The saturation field of a spin-(3/2, ½) Heisenberg strip with two sites, three triangles and one square per cell

Each cell n ∈ ℤ has spins aₙ and bₙ of lengths 3/2 and ½ (ħ = 1), and

H = H₀ − h Sᶻ_total, with H₀ = Σₙ [aₙ·bₙ + bₙ·aₙ₊₁ + aₙ·aₙ₊₁ + aₙ·aₙ₊₂ + bₙ·bₙ₊₁].

Bracket h_sat, the least h at which the polarized state is a ground state.

Upper bounds are rounded up.

The polarized state has ⟨H₀⟩ = 2 × 3/4 + 2 × 9/4 + 1/4 = 6.25 per cell. A magnon (one spin lowered by a step) of momentum k costs an eigenvalue of h + T, where the Hermitian matrix T has

T_aa = −7 + 3 cos k + 3 cos 2k, T_bb = −4 + cos k, T_ab = 0.5√3 (1 + e^(−ik)).

With u = cos k, det(h + T) = h² + 6u²h + 4uh − 14h + 6u³ − 21u² − 23.5u + 38.5. This is h(h − 4) at k = 0 and (h − 7)(h − 5) at k = π. Over all k, the largest root in h occurs at k ≈ 0.575π. Below it a magnon lowers the energy, so h_sat ≥ h₁ ≈ 10.55524.

For each spin let ν = s − Sᶻ and β = S⁺/√(2s). Then, summing the quadratic form over sites, H = const + β†(h + T)β + V, with

V = Σₙ [ν(aₙ)ν(bₙ) + ν(bₙ)ν(aₙ₊₁) + ν(aₙ)ν(aₙ₊₁) + ν(aₙ)ν(aₙ₊₂) + ν(bₙ)ν(bₙ₊₁) + (h − 7) ν(aₙ)(ν(aₙ) − 1)/3].

Every part is nonnegative at h₁, so h_sat = h₁ exactly.

For comparison, H is the sum of the translates of

K = (1/2) (a₁·b₁ + a₂·b₂ + b₁·a₂ + b₂·a₃ + a₁·a₂ + a₂·a₃) + a₁·a₃ + b₁·b₂ − h[(1/3) (aᶻ₁ + aᶻ₂ + aᶻ₃) + (1/2) (bᶻ₁ + bᶻ₂)],

whose polarized state lies below all its states with 1, 2, 3 and 4 magnons beyond h ≈ 12.1572, 10.673, 9.194 and 7.586 respectively (no larger number needs more than the highest of these), so h_sat ≤ 12.158. Adding to K the best terms that cancel between translates gives 10.55525.

With coupling g on bₙ·bₙ₊₁, the cluster a₁…b₃ confirms each h₁ as h_sat to 0.00001:

g | h₁ | reached at
−1 | 10.5049 | k ≈ 0.575π
0.25 | 10.5325 | k ≈ 0.575π
0.5 | 10.5395 | k ≈ 0.575π
1.5 | 10.5742 | k ≈ 0.575π
2 | 10.5975 | k ≈ 0.575π
3 | 10.6635 | k ≈ 0.576π